Testing the largest local energy for a cosh-type well in four-dimensional hyperbolic space

(a) A particle in four-dimensional hyperbolic space of curvature −1 has H = −∇² + V with V = (1/2) cosh⁴r + 9 cosh²r − 20 sech⁴r (ħ²/2m = 1), where r is the distance from a fixed point. E₀ is its lowest energy. The ground state has no node, so work among radial states. Here ∇²ψ = ψ″ + 3ψ′ coth r, with weight sinh³r. Put y = sech²r ∈ (0, 1], so that y′ = −2y tanh r, tanh²r = 1 − y and V = 1/(2y²) + 9/y − 20y². Let φ > 0 have −φ′/φ = W, where W = (4/y − 3/2) tanh r. Prove or refute the claim E₀ ≤ sup Hφ/φ.
(b) As in (a), with V = 2 cosh⁴r + 9 cosh²r − 20 sech⁴r (which becomes 2/y² + 9/y − 20y²) and W = (4/y + 4) tanh r.
(c) As in (a), with V = 4 cosh⁴r + 9 cosh²r − 20 sech⁴r (which becomes 4/y² + 9/y − 20y²) and W = (4/y + 3/2) tanh r.

Bounds are rounded outwards (lower ones down, upper ones up). Gaps and percentages come from the rounded numbers as printed.

(a) The local energy is U = Hφ/φ = V + div W − W², where div W = W′ + 3W coth r. Here
  div W = 20/y − 17/2 − 3y/2 and W² = 16/y² − 28/y + 57/4 − 9y/4
  U = −31/(2y²) + 57/y − 91/4 + 3y/4 − 20y²
  y²(25 − U) = 31/2 − 57y + 191y²/4 − 3y³/4 + 20y⁴ = (y − 1/2)²(62 + 77y/4 + 20y²) + 3y/16 ≥ 0
so sup U ≤ 25. As W → ∞ as r → ∞, φ is normalizable and its energy is an average of U, and the claim is true.

The other half of Barta's inequality, E₀ ≥ inf U, holds for any other W too, and needs no decay. With W = (a/y + b) tanh r, U = (1/2 − a²)/y² + (a² − 2ab + 5a + 9)/y + 2ab − b² − a + 3b + (b² + b)y − 20y², and inf U is largest near a = 0.474 and b = 6.07. For W = (9/(20y) + 61/10) tanh r,
  div W = 9/(4y) + 357/20 + 61y/10 and W² = 81/(400y²) + 423/(80y) + 793/25 − 3721y/100
  U = 119/(400y²) + 477/(80y) − 1387/100 + 4331y/100 − 20y²
  y²(U − 11759/750) = 119/400 + 477y/80 − 44323y²/1500 + 4331y³/100 − 20y⁴ = (y − 3/5)²[(1 − y)(69/100 + 20y) + 2/15] + (11/10000)(1 − y) ≥ 0
so E₀ ≥ 11759/750 > 15.67.

Upper bound. The state ψ = (sech r)^a has ⟨yⁿ⁺¹⟩/⟨yⁿ⟩ = (2a + 2n − 3)/(2a + 2n + 1), and kinetic energy 4a²/(2a + 1). So ⟨H⟩ = 4a²/(2a + 1) + (2a − 1)(2a − 3)/(2(2a − 7)(2a − 5)) + 9(2a − 1)/(2a − 5) − 20(2a − 1)(2a − 3)/((2a + 1)(2a + 3)), which has a minimum near a = 7.06, and a = 7 gives E₀ ≤ 196/15 + 143/126 + 13 − 572/51 < 15.99.

So 15.67 ≤ E₀ ≤ 15.99, a gap of 1.2% of the zero-point energy (26.4). Numerically (uncertified) E₀ ≈ 15.926. On the same scale the lower bound misses it by 0.97%, and the upper bounds 25.00 and 15.99 by 34% and 0.24%.

(b) Here
  div W = 20/y + 8 + 4y and W² = 16/y² + 16/y − 16 − 16y
  U = −14/y² + 13/y + 24 + 20y − 20y²
  y²(116/5 − U) = 14 − 13y − 4y²/5 − 20y³ + 20y⁴ = 20(y² − y/2 − 2/5)² + (1 − y)(54/5 − 51y/5) ≥ 0
so sup U ≤ 116/5 = 23.2. As W → ∞ as r → ∞, φ is normalizable and its energy is an average of U, and the claim is true.

With W = (a/y + b) tanh r, U = (2 − a²)/y² + (a² − 2ab + 5a + 9)/y + 2ab − b² − a + 3b + (b² + b)y − 20y², and inf U is largest near a = 0.948 and b = 6.02. For W = (24/(25y) + 6) tanh r,
  div W = 24/(5y) + 426/25 + 6y and W² = 576/(625y²) + 6624/(625y) + 612/25 − 36y
  U = 674/(625y²) + 2001/(625y) − 186/25 + 42y − 20y²
  y²(U − 471/25) = 674/625 + 2001y/625 − 657y²/25 + 42y³ − 20y⁴ = (1 − y)[20y(y − 3/5)² + 2(y − 73/100)² + 63/5000] ≥ 0
so E₀ ≥ 471/25 = 18.84.

Upper bound. The state ψ = (sech r)^a has ⟨yⁿ⁺¹⟩/⟨yⁿ⟩ = (2a + 2n − 3)/(2a + 2n + 1), and kinetic energy 4a²/(2a + 1). So ⟨H⟩ = 4a²/(2a + 1) + 2(2a − 1)(2a − 3)/((2a − 7)(2a − 5)) + 9(2a − 1)/(2a − 5) − 20(2a − 1)(2a − 3)/((2a + 1)(2a + 3)), which has a minimum near a = 7.74, and a = 8 gives E₀ ≤ 256/17 + 130/33 + 135/11 − 3900/323 < 19.20.

So 18.84 ≤ E₀ ≤ 19.20, a gap of 1.3% of the zero-point energy (28.1). Numerically (uncertified) E₀ ≈ 19.078. On the same scale the lower bound misses it by 0.85%, and the upper bounds 23.20 and 19.20 by 15% and 0.43%.

(c) Here
  div W = 20/y + 1/2 + 3y/2 and W² = 16/y² − 4/y − 39/4 − 9y/4
  U = −12/y² + 33/y + 41/4 + 15y/4 − 20y²
  y²(27 − U) = 12 − 33y + 67y²/4 − 15y³/4 + 20y⁴ = (y − 3/5)²(5053/160 + 81y/4 + 20y²) + (363/160)(y − 29/55)² ≥ 0
so sup U ≤ 27. As W → ∞ as r → ∞, φ is normalizable and its energy is an average of U, and the claim is true.

With W = (a/y + b) tanh r, U = (4 − a²)/y² + (a² − 2ab + 5a + 9)/y + 2ab − b² − a + 3b + (b² + b)y − 20y², and inf U is largest near a = 1.46 and b = 5.99. For W = (25/(16y) + 47/8) tanh r,
  div W = 125/(16y) + 257/16 + 47y/8 and W² = 625/(256y²) + 4075/(256y) + 517/32 − 2209y/64
  U = 399/(256y²) + 229/(256y) − 3/32 + 2585y/64 − 20y²
  y²(U − 91/4) = 399/256 + 229y/256 − 731y²/32 + 2585y³/64 − 20y⁴ = (1 − y)[20y(y − 5/8)² + (295/64)(y − 343/590)² + 7/9440] ≥ 0
so E₀ ≥ 91/4 = 22.75.

Upper bound. The state ψ = (sech r)^a has ⟨yⁿ⁺¹⟩/⟨yⁿ⟩ = (2a + 2n − 3)/(2a + 2n + 1), and kinetic energy 4a²/(2a + 1). So ⟨H⟩ = 4a²/(2a + 1) + 4(2a − 1)(2a − 3)/((2a − 7)(2a − 5)) + 9(2a − 1)/(2a − 5) − 20(2a − 1)(2a − 3)/((2a + 1)(2a + 3)), which has a minimum near a = 8.42, and a = 8 gives E₀ ≤ 256/17 + 260/33 + 135/11 − 3900/323 < 23.14.

So 22.75 ≤ E₀ ≤ 23.14, a gap of 1.3% of the zero-point energy (30.0). Numerically (uncertified) E₀ ≈ 22.952. On the same scale the lower bound misses it by 0.67%, and the upper bounds 27.00 and 23.14 by 13% and 0.63%.